Contact forces on a line: energy bounds for AAABBB with masses 4 : 1

Particles on a continuous line, at zero total momentum, have H = Σpᵢ²/2mᵢ − Σgᵢⱼ δ(xᵢ − xⱼ), with ħ = 1, masses m_A = 4 and m_B = 1, and couplings g_AA = 1, g_AB = 1 and g_BB = 3. Like particles are bosons. Bound the bottom E of the spectrum of AAABBB, and test its stability.

Bounds given as decimals are rounded outwards (lower ones down, upper ones up), and decimal values of ε down. Percentages come from the printed numbers.

Pairs. If the kinetic energy is shared out as Σaᵢⱼpᵢⱼ², with pᵢⱼ conjugate to xᵢ − xⱼ, each attractive pair contributes at least −g²/4a. With μ the reduced mass, the naive a = 1/(10μ) drops the pairs' overall motion, and Hall and Post's a = (mᵢ + mⱼ)/(2μΣm) does not. Their optimized version also mixes spectators' momenta into each pᵢⱼ (particles are numbered alphabetically). Percentages are gaps to the best upper bound, relative to its size.
The attractive pairs AA, AB and BB get a = (1/20, 1/8, 1/5) and E ≥ 3 × (−5) + 9 × (−2) + 3 × (−45/4) = −267/4 (131%), or a = (2/15, 5/24, 2/15) and E ≥ 3 × (−15/8) + 9 × (−6/5) + 3 × (−135/8) = −1341/20 (132%). With p₁₂ = (p₁ − p₂)/2, p₁₄ = (p₁ − p₄)/2 + (1/5)(p₂ + p₃) + (1/10)(p₅ + p₆) and p₄₅ = (p₄ − p₅)/2, the shares can be a = (0.11458, 0.14467, 0.45833), rounded down, and E ≥ −36.83 (27%).

Orderings. Cut space into the orderings of the particles, and split each contact's g into shares y and y′ for the two orderings that meet there. In one ordering, give the particles numbers u that step up by y from left to right. Completing the squares |∂ᵢΨ + 2mᵢuᵢΨ|², with Σmu shifted to 0, absorbs those shares and leaves the energy ε = −2[Σmu² − (Σmu)²/Σm], so E ≥ min ε. One choice is y = g/2. Another is Barta's, 2mᵢuᵢ = −∂ᵢ ln ψ for ψ = exp(−Σκᵢⱼ|xᵢ − xⱼ|) with κ = μg, and then ε is ψ's local energy. Mirror images are counted together.
Here κ = 2 (AA), 4/5 (AB) and 3/2 (BB).
ordering | ε for y = g/2 | 2mu from ψ | its ε
AAABBB | −43 | −32/5, −12/5, 8/5, −3/5, 12/5, 27/5 | −119/5
AABABB | −397/15 | −32/5, −12/5, −11/5, 16/5, 12/5, 27/5 | −27
AABBAB | −271/5 | −32/5, −12/5, −11/5, 4/5, 24/5, 27/5 | −651/25
AABBBA | −329/3 | −32/5, −12/5, −11/5, 4/5, 19/5, 32/5 | −523/25
ABAABB | −373/15 | −32/5, −19/5, −4/5, 16/5, 12/5, 27/5 | −779/25
ABABAB | −106/5 | −32/5, −19/5, −4/5, 4/5, 24/5, 27/5 | −151/5
ABABBA | −877/15 | −32/5, −19/5, −4/5, 4/5, 19/5, 32/5 | −627/25
ABBAAB | −757/15 | −32/5, −19/5, −4/5, 4/5, 24/5, 27/5 | −151/5
BAAABB | −59/3 | −27/5, −24/5, −4/5, 16/5, 12/5, 27/5 | −907/25
BAABAB | −79/5 | −27/5, −24/5, −4/5, 4/5, 24/5, 27/5 | −883/25
Halving is limited by AABBBA, where u = (0, 1/2, 1, 5/2, 4, 9/2) and E ≥ −2[421/4 − (55/2)²/15] = −329/3 (279%). Barta's choice is limited by BAAABB, and gives E ≥ −907/25 (25%).

Best shares. Maximizing min ε, with y + y′ ≥ g at each contact, is a convex problem, whose solution is rounded here. The last column compares its multipliers with the orderings' probabilities in the best one-term trial state shown below, each rounded so that they add up to 1.
ordering | y | ε | probability
AAABBB | 0.5, 0.5, −0.16, 1.5, 1.5 | −29.26 | 0.142 / 0.180
AABABB | 0.5, −0.34, 1.16, 0.87, 1.5 | −29.16 | 0.107 / 0.118
AABBAB | 0.5, −0.45, 1.5, 0.13, 1.89 | −29.16 | 0.078 / 0.090
AABBBA | 0.5, −0.55, 1.5, 1.5, −0.89 | −29.19 | 0.047 / 0.076
ABAABB | −0.54, 1.34, 0.5, 0.79, 1.5 | −29.30 | 0.109 / 0.102
ABABAB | −0.64, 1.45, 0.62, 0.21, 1.81 | −29.20 | 0.079 / 0.078
ABABBA | −0.73, 1.55, 0.5, 1.5, −0.81 | −29.23 | 0.048 / 0.066
ABBAAB | −0.72, 1.5, 0.38, 0.5, 1.73 | −29.12 | 0.079 / 0.078
BAAABB | 1.54, 0.5, 0.5, 0.69, 1.5 | −29.18 | 0.181 / 0.120
BAABAB | 1.64, 0.5, 0.5, 0.31, 1.72 | −29.11 | 0.130 / 0.092
So E ≥ −29.30, and with six decimals in y, E ≥ −29.19 (0.86%, 0.1 s).

Upper bounds. The state exp(−Σ c × gap between neighbours) is continuous if each rate c depends only on the two groups that the gap separates, and an ordering then has weight Π1/c, as does its mirror image.
Barta's ψ has c = 32/5 (A|AABBB), 27/5 (B|AAABB), 44/5 (AA|ABBB), 51/5 (AB|AABB), 39/5 (BB|AAAB), 36/5 (AAA|BBB) and 11 (AAB|ABB), and the weighted mean of its ε gives E ≤ −28.55. A sum of six such terms gives −28.94 (5.7 s).

Result. The same method bounds the fragments, whose energies are the break-up thresholds. For the whole cluster, −29.19 ≤ E ≤ −28.94. The thresholds obey E(AABBB) ≥ −19.02, E(AAABB) ≥ −14.49, E(ABBB) + E(AA) ≥ −13.58 and E(BBB) + E(AAA) ≥ −13.00, and the rest are no lower than the last, so AAABBB is stable by at least 9.9.